Anisotropic chiral Rabi model with a Stark term: bounds on ⟨σz⟩

A doublet (σz = ±1, σ₊ = σ₋† = |↑⟩⟨↓|) couples to untruncated oscillators a and b. In units of a's quantum,
H = a†a + b†b + σz + 0.5σz a†a + (aσ₊ + a†σ₋) + 0.4(b†σ₊ + bσ₋).
Enclose ⟨σz⟩ in the lowest of the states that H connects to |0,0,↓⟩ (no quanta in a, none in b).

Bounds are rounded outwards (lower ones down, upper ones up), and pivots are rounded down. Widths come from the printed numbers.

aσ₊ annihilates |0,0,↓⟩, and b†σ₊ and a†σ₋ alternately generate |0,0,↓⟩, |0,1,↑⟩, |1,1,↓⟩, |1,2,↑⟩, |2,2,↓⟩, …. In this chain d(n) = ⟨n|H|n⟩ and β(n) = ⟨n−1|H|n⟩², counting sites from 0.
|j,j,↓⟩: d(2j) = j + j − 1 − 0.5j = 1.5j − 1, β(2j) = j.
|j,j+1,↑⟩: d(2j+1) = j + (j+1) + 1 + 0.5j = 2.5j + 2, β(2j+1) = 0.16(j+1).
Thus d = −1, 2, 0.5, 4.5, 2, 7, 3.5, 9.5, … and β = 0, 0.16, 1, 0.32, 2, 0.48, 3, 0.64, ….

The lowest state is a trial state for H + εσz, whose lowest level therefore obeys E(ε) ≤ E(0) + ε⟨σz⟩. So E(0) is needed from above, and E(±ε) from below. The state ψ = (100, −17, 11, −1) has Σψ² = 10411 and Σdψ² = −10000 + 578 + 60.5 + 4.5 = −9357, and the links subtract 2(1700√0.16 + 187√1 + 11√0.32) ≥ 1746.4, so ⟨H⟩ ≤ (−9357 − 1746.4)/10411 ≤ −1.0665. Its own value of σz, (−10000 + 289 − 121 + 1)/10411 ≈ −0.944, is no bound.

For ε = 0.05, d(2j) = 1.5j − 1.05 and d(2j+1) = 2.5j + 2.05. For any weight q > 0, a link can lower the energy by at most qψ(n)² + (β/q)ψ(n−1)², by a completed square. So H ≥ diag R, with R(n) = d(n) − q(n) − β(n+1)/q(n+1) and q(0) = 0. The weights q(2j) = 1.25j and q(2j+1) = 1.25(j+1) give
R(2j) = 1.5j − 1.05 − 1.25j − 0.128 = 0.25j − 1.178,
R(2j+1) = 2.5j + 2.05 − 1.25(j+1) − 0.8 = 1.25j.
Beyond site 3, R(n) ≥ R(4) = −0.678 ≥ x = −1.1142, so there the pivots of H − x, eliminated inwards by p(n) = d(n) − x − β(n+1)/p(n+1), are at least q(n). From q(4) = 2.5, rounding down:
p(3): 5.6642 − 2/2.5 → 4.8642
p(2): 1.5642 − 0.32/4.8642 → 1.4984
p(1): 3.1642 − 1/1.4984 → 2.4968
p(0): 0.0642 − 0.16/2.4968 → 0.0001
All are positive, so E(0.05) ≥ −1.1142.

For ε = −0.05, d(2j) = 1.5j − 0.95 and d(2j+1) = 2.5j + 1.95. The same q gives R(2j) = 0.25j − 1.078 and R(2j+1) = 1.25j − 0.1. Beyond site 3, R(n) ≥ R(4) = −0.578 ≥ x = −1.0196, and from q(4) = 2.5:
p(3): 5.4696 − 2/2.5 → 4.6696
p(2): 1.5696 − 0.32/4.6696 → 1.501
p(1): 2.9696 − 1/1.501 → 2.3033
p(0): 0.0696 − 0.16/2.3033 → 0.0001
So E(−0.05) ≥ −1.0196.

Hence ⟨σz⟩ ≥ (−1.1142 + 1.0665)/0.05 = −0.954 and ⟨σz⟩ ≤ (−1.0665 + 1.0196)/0.05 = −0.938. With more digits in the energies:
last site kept | ε | lower | upper | width/range of σz
1 | ±0.1 | −1.13 | −0.75 | 0.19
1 | ±0.01 | −2.75 | 0.87 | 1.8
1 | ±0.001 | −19.0 | 17.2 | 18
3 | ±0.1 | −0.952 | −0.940 | 0.0060
3 | ±0.01 | −0.959 | −0.934 | 0.013
3 | ±0.001 | −1.06 | −0.83 | 0.12
7 | ±0.1 | −0.9502 | −0.9417 | 0.0043
7 | ±0.01 | −0.94672 | −0.94588 | 4.2e-4
7 | ±0.001 | −0.946348 | −0.946263 | 4.3e-5

The curvature −E″(0) ≈ 0.083 adds about 0.083|ε| to the width at small ε, while errors in the energies are divided by |ε|. From the row with last site 7 and ε = ±0.001, −0.946348 ≤ ⟨σz⟩ ≤ −0.946263.